A lower bound worked in full for FNP, (3e, 3o)

The model geometry is Cs, with these bond lengths in Å: N–F 1.37; P–N 1.57. Angle: P–N–F 123°. H is the Coulomb Hamiltonian of 3 electrons in the 3 natural orbitals of a ²A′ CASSCF/cc-pVTZ solution, with 14 inner orbitals (12 a′, 2 a″) kept full.

Orbitals (Cs labels; main atomic weights):
1 (a″): π(P–N); N 2p 54%, P 3p 44%
2 (a′): P 3p
3 (a″): π*(P–N); P 3p 55%, N 2p 42%

With E_pq = Σ_σ a†_pσ a_qσ, and leaving out the constant energy of the nuclei and inner orbitals, H = Σ h_pq E_pq + ½ Σ (pq|rs)(E_pq E_rs − δ_qr E_ps). The integrals below, rounded to whole millihartrees (mEh), define this finite model, whose lower bounds say nothing about the continuum. Those not related to them by permutation symmetry are zero.
h₁₁ = −1225, h₂₂ = −1015, h₃₃ = −973, h₁₃ = −53
(11|11) = 457, (22|22) = 402, (33|33) = 452, (11|22) = 328, (11|33) = 443, (22|33) = 338
(12|12) = 11, (13|13) = 144, (23|23) = 15
(11|13) = 82, (12|23) = −9, (13|22) = −37, (13|33) = 72

Enclose its lowest doublet energy E by a trial state and a certificate short enough to check.

Energy bounds are rounded outwards (lower ones down, upper ones up), and floors on eigenvalues and the certificate's constant are rounded down. Gaps come from the printed energies.

The determinant Φ with occupations |210⟩ has E₀ = 2h₁₁ + h₂₂ + (11|11) + 2(11|22) − (12|12) = −2363. These orthogonal functions have its spin:
E₃₁²Φ/2, with coupling to Φ (13|13) = 144, lies −2h₁₁ + 2h₃₃ − (11|11) + (33|33) − 2(11|22) + 2(22|33) + (12|12) − (23|23) = 515 above it
E₂₁E₃₂Φ, with squared norm 2 and coupling to Φ −h₁₃ − (11|13) + 2(12|23) − (13|22) = −10
On Φ and these, H − E₀ has the lower triangle [0; 144, 515; −10, 27, 381]. The coefficients 1, −0.26, 0.04 give E ≤ −2363 − 40.818/1.0708 ≤ −2401.11. Full CI, which is numerically exact, gives E ≤ −2401.615, so the correlation energy E₀ − E is 38.615 mEh.

On 3 electrons, H is a sum over pairs of K = (h + h′)/2 + v, where h and h′ act on the pair's two electrons and v is their repulsion. A doublet has on average 1.5 singlet and 1.5 triplet pairs. Each costs at least K's lowest eigenvalue for its spin (the D condition). The normalized pair 11 has 2×(−1225)/2 + 457 = −768.0, and 12 has (−1225 − 1015)/2 + 328 ± 11. Here are K's blocks, as rounded lower triangles, each with a floor on its eigenvalues that was proved by exact elimination.
Singlet 11, 13, 22, 33: [−768.0; 78.5, −512.0; 11.0, −12.7, −613.0; 144.0, 64.3, 15.0, −521.0] ≥ −840.9
Singlet 12, 23: [−781.0; −72.5, −641.0] ≥ −811.8
Triplet 12, 23: [−803.0; 54.5, −671.0] ≥ −822.6
Triplet 13: −800.0
So E ≥ −1.5×840.9 − 1.5×822.6 ≥ −2495.3, a gap of 243% of the correlation energy.

Holes give the Q condition. The full shell has the Fock elements F₁₁ = −1225 + 457 + 2×328 − 11 + 2×443 − 144 = 619, F₂₂ = −1015 + 402 + 2×328 − 11 + 2×338 − 15 = 693, F₃₃ = −973 + 452 + 2×443 − 144 + 2×338 − 15 = 882 and F₁₃ = 36, and the energy tr(h + F) = −1019. Its 3 holes have −F for h and the same repulsion, and form 1.5 singlet and 1.5 triplet pairs.
Singlet 11, 13, 22, 33: [−162.0; 90.5, −163.5; 11.0, −12.7, −291.0; 144.0, 76.4, 15.0, −430.0] ≥ −497.2
Singlet 12, 23: [−317.0; −64.0, −434.5] ≥ −462.7
Triplet 12, 23: [−339.0; 46.0, −464.5] ≥ −479.6
Triplet 13: −451.5
So E ≥ −1019 − 1.5×497.2 − 1.5×479.6 = −2484.2, a gap of 214%.

Subtracting squares first does better. Let γ_pq = ⟨E_pq⟩ and Γ_pq,rs = Σ_στ ⟨a†_pσ a†_qτ a_sτ a_rσ⟩ = Γ_qp,sr = Γ_rs,pq in a real state, so that ⟨H⟩ = Σ h_pq γ_pq + ½ Σ (pr|qs) Γ_pq,rs. ‖B‖² is ⟨B†B⟩ summed over any spin components, P†_pq = a†_p↑a†_q↓ + a†_q↑a†_p↓ (one term if p = q), and σ_pq = a†_p σ a_q with Pauli's matrices.
s₁ = ‖P†₁₃ + 0.69P†₁₁ + 0.18P†₃₃‖² = 2.5085 − 1.4761γ₁₁ − 1.0324γ₃₃ − 1.74γ₁₃ + 0.23805Γ₁₁,₁₁ + Γ₁₃,₁₃ + Γ₁₃,₃₁ + 0.0162Γ₃₃,₃₃ + 1.38Γ₁₁,₁₃ + 0.1242Γ₁₁,₃₃ + 0.36Γ₁₃,₃₃
s₂ = ‖σ₁₃ − 0.26σ₃₁ − 0.16σ₃₃ + 0.09σ₂₂‖² = 0.2028γ₁₁ + 0.0243γ₂₂ + 3.0768γ₃₃ + 0.2496γ₁₃ − 2.1352Γ₁₃,₁₃ − 1.0676Γ₁₃,₃₁ − 0.0243Γ₂₂,₂₂ + 0.0288Γ₂₃,₂₃ + 0.0576Γ₂₃,₃₂ − 0.0768Γ₃₃,₃₃ + 1.56Γ₁₁,₃₃ − 0.2664Γ₁₂,₂₃ − 0.1332Γ₁₂,₃₂ + 0.7104Γ₁₃,₃₃
s₃ = ‖P†₂₂ + 0.09P†₁₁‖² = 1.0081 − 0.0081γ₁₁ − γ₂₂ + 0.00405Γ₁₁,₁₁ + 0.5Γ₂₂,₂₂ + 0.09Γ₁₁,₂₂

In ⟨H⟩ − 145.1s₁ − 69.7s₂ − 78.9s₃, these coefficients change:
constant: −2.5085×145.1 − 1.0081×78.9 ≥ −443.53
γ₁₁: −1225 + 1.4761×145.1 − 0.2028×69.7 + 0.0081×78.9 ≈ −1024.31
γ₂₂: −1015 − 0.0243×69.7 + 78.9 ≈ −937.79
γ₃₃: −973 + 1.0324×145.1 − 3.0768×69.7 ≈ −1037.65
γ₁₃: −106 + 1.74×145.1 − 0.2496×69.7 ≈ 129.08
Γ₁₁,₁₁: 228.5 − 0.23805×145.1 − 0.00405×78.9 ≈ 193.64
Γ₁₃,₁₃: 443 − 145.1 + 2.1352×69.7 ≈ 446.72
Γ₁₃,₃₁: 144 − 145.1 + 1.0676×69.7 ≈ 73.31
Γ₂₂,₂₂: 201 + 0.0243×69.7 − 0.5×78.9 ≈ 163.24
Γ₂₃,₂₃: 338 − 0.0288×69.7 ≈ 335.99
Γ₂₃,₃₂: 15 − 0.0576×69.7 ≈ 10.99
Γ₃₃,₃₃: 226 − 0.0162×145.1 + 0.0768×69.7 ≈ 229
Γ₁₁,₁₃: 164 − 1.38×145.1 ≈ −36.24
Γ₁₁,₂₂: 11 − 0.09×78.9 ≈ 3.9
Γ₁₁,₃₃: 144 − 0.1242×145.1 − 1.56×69.7 ≈ 17.25
Γ₁₂,₂₃: −18 + 0.2664×69.7 ≈ 0.57
Γ₁₂,₃₂: −74 + 0.1332×69.7 ≈ −64.72
Γ₁₃,₃₃: 144 − 0.36×145.1 − 0.7104×69.7 ≈ 42.25
Sharing each, unrounded, among its equal moments gives new integrals, and a new K.
Singlet 11, 13, 22, 33: [−637.04; 20.01, −510.95; 3.90, −12.73, −611.31; 17.25, 75.51, 15.00, −579.65] ≥ −642.09
Singlet 12, 23: [−642.05; 0.20, −640.74] ≥ −642.09
Triplet 12, 23: [−664.05; 0.37, −662.72] ≥ −664.16
Triplet 13: at least −657.58
So E ≥ −443.53 − 1.5×642.09 − 1.5×664.16 ≥ −2402.91, a gap of 3.4%, and with the short trial state −2402.91 ≤ E ≤ −2401.11.

What each square buys, with the weights optimized afresh each time:
square | E ≥ with those up to it | E ≥ with all but it
s₁ | −2429.7 | −2492.3
s₂ | −2421.3 | −2429.7
s₃ | −2402.9 | −2421.3

A semidefinite program over all squares of aa, a†a† and a†a (DQG) certifies −2402.053 (a gap of 1.1%, in 0.01 s). Adding T1 and T2′, the sums of two squares of cubic operators whose three-electron terms cancel, gives −2401.616 (exact but for rounding).